Heat-bath dynamics of the Blume–Emery–Griffiths chain

Each site of an infinite chain has a spin +, 0 or −. A configuration's weight has a factor 3 for each bond ++ or −−, 1/2 for each bond +− or −+ and 2 for each spin 0. At rate 1 each site is redrawn given all the others. Bound the generator's gap Δ in equilibrium.

All bounds are rounded outwards (lower ones down, upper ones up). The percentage width comes from the printed bounds, as does the percentage after “at least”, which is rounded down.

Minus the generator is H = Σhᵢ, with projectors hᵢ = 1 − (conditional average over site i). In each context, with a dot for that site, the odds of +:0:− are
36:8:1 in +·+
6:4:1 in +·0 0·+
3:4:3 in +·− −·+
1:2:1 in 0·0
1:4:6 in 0·− −·0
1:8:36 in −·−

Path coupling gives Δ ≥ κ if a one-site difference between two copies always heals faster, by κ, than it spreads. The difference heals at rate 1, and spreads at the total variation by which it shifts a neighbour's law. When the site beyond is +, 0, −, that is:
difference | either side | worst total
+/0 | 14/55, 13/44, 27/110 | 13/22
+/− | 1/2, 5/11, 1/2 | 1
0/− | 27/110, 13/44, 14/55 | 13/22
So κ = 1 − 1 = 0, which fails.

H² is H plus anticommutators, and only nearby ones can be negative. They obey {hᵢ,hⱼ} ≥ −c(hᵢ + hⱼ), with c the largest canonical correlation below 1 between the two sites, given the rest. The leading cases, one for each nonzero value:
context | joint weights | c²
+··+ | [[108,24,3], [24,16,4], [3,4,3]] | (100x − 1)(121x − 16) = 0, x = 16/121
+··0 | [[36,24,6], [8,16,8], [1,4,6]] | 59895x² − 11198x + 135 = 0, x = 0.174
+··− | [[36,48,36], [8,32,48], [1,8,36]] | 980100x² − 168001x + 1296 = 0, x = 0.163
0··0 | [[6,4,1], [4,8,4], [1,4,6]] | (484x − 9)(121x − 25) = 0, x = 25/121
So c ≤ 5/11: H² ≥ (1 − 2c)H gives Δ ≥ 1/11.

The transfer matrix on +, 0, − is [[6,4,1], [2,4,2], [1,4,6]]/2. From (2x − 5)(2x² − 11x + 6) = 0 its top eigenvalue is (11 + √73)/4, with left vector (1, 1.386, 1) and right (1, 0.6930, 1). Unrounded, these give P(++) = 0.2074, P(+0) = 0.0958, P(+−) = 0.0346, P(0+) = 0.0958, P(00) = 0.1328, P(0−) = 0.0958, P(−+) = 0.0346, P(−0) = 0.0958, P(−−) = 0.2074.

Upper bounds. A test function Σₓe^(ikx)uₓ gives Δ ≤ f/S, its Dirichlet form over its variance, per site. Below, [w] is 1 where the string w occurs and 0 elsewhere. For u = spin at k = 0, f sums probability × rate × |change|² over one direction of each move that contributes: +(0→+)+ 0.0283 × 4/5 × 1; +(0→+)0 0.0392 × 6/11 × 1; +(0→+)− 0.0283 × 3/10 × 1; +(−→+)+ 0.00354 × 4/5 × 4; +(−→+)0 0.00981 × 6/11 × 4; +(−→+)− 0.0212 × 3/10 × 4; +(−→0)+ 0.00354 × 8/45 × 1; +(−→0)0 0.00981 × 4/11 × 1; +(−→0)− 0.0212 × 2/5 × 1; 0(0→+)+ 0.0392 × 6/11 × 1; 0(0→+)0 0.0544 × 1/4 × 1; 0(0→+)− 0.0392 × 1/11 × 1; 0(−→+)+ 0.00981 × 6/11 × 4; 0(−→+)0 0.0272 × 1/4 × 4; 0(−→+)− 0.0588 × 1/11 × 4; 0(−→0)+ 0.00981 × 4/11 × 1; 0(−→0)0 0.0272 × 1/2 × 1; 0(−→0)− 0.0588 × 4/11 × 1; −(0→+)+ 0.0283 × 3/10 × 1; −(0→+)0 0.0392 × 1/11 × 1; −(0→+)− 0.0283 × 1/45 × 1; −(−→+)+ 0.0212 × 3/10 × 4; −(−→+)0 0.0588 × 1/11 × 4; −(−→+)− 0.127 × 1/45 × 4; −(−→0)+ 0.0212 × 2/5 × 1; −(−→0)0 0.0588 × 4/11 × 1; −(−→0)− 0.127 × 8/45 × 1. S is the Fourier sum of the covariances at all distances, and both come from unrounded values. The best few distinct bounds from each length of string, with k the best multiple of π/2 or π/3 for each u:
u | mean | covariance at distance 0, 1, … | k | S | f | Δ ≤
spin | 0 | 0.676, 0.346, 0.177 | 0 | 2.09 | 0.394 | 0.189
[+] | 0.338 | 0.224, 0.0933, 0.0451 | 0 | 0.5934 | 0.1503 | 0.254
[0] | 0.324 | 0.219, 0.0275, 0.00346 | 0 | 0.2822 | 0.2075 | 0.736
[+] − [0] | 0.0133 | 0.662, 0.148, 0.0520 | 0 | 1.158 | 0.5654 | 0.489
[++] | 0.207 | 0.164, 0.0843, 0.0352 | 0 | 0.472 | 0.185 | 0.392
[00] | 0.133 | 0.115, 0.0367, 0.00461 | 0 | 0.1992 | 0.2086 | 1.05
[+++] | 0.127 | 0.111, 0.0620, 0.0318 | 0 | 0.3512 | 0.1896 | 0.540
[++0] | 0.0588 | 0.0554, −0.00346, −0.00346 | 0 | 0.0405 | 0.0516 | 1.28
Optimizing u on 2, 3, 4, 5 sites (6, 18, 54, 162 parameters, 0.1 s) gives Δ ≤ 0.1882, 0.1877, 0.1876, 0.1876 at k = 0.

Lower bounds. Let εₘ be the least nonzero level of m consecutive terms with the worst fixed boundary. Terms more than 1 apart commute, so their products are ≥ 0, and ‖h‖ ≤ 1. Squaring the block and adding its translates, as Knabe did, then gives Δ ≥ (mεₘ − 1)/(m − 1). Gosset and Mozgunov's weights j(m + 1 − j) on the terms give (35/32)(ε₅ − 1/7) at m = 5. A semidefinite program also finds a γ for which H² − γH splits into positive m-term pieces and positive distant products, so Δ ≥ γ.
m | largest matrix | εₘ ≥ | that boundary | Knabe | Gosset–Mozgunov | unknowns in the program | γ | seconds
2 | 9 | 6/11 | 0…0 | 1/11 | 1/11 | 27 | 0.159 | 0.03
3 | 27 | 0.3880 | 0…0 | 0.082 | 11/90 | 324 | 0.1785 | 0.1
4 | 81 | 0.3168 | 0…0 | 0.0890 | 0.139 | 3159 | 0.1849 | 8
5 | 243 | 0.2785 | 0…0 | 0.0981 | 0.148 | – | not run | 0.2

So 0.1849 ≤ Δ ≤ 0.1876, a width of 1.4% of the upper bound. The level ε₅ exceeds Δ by at least 48%.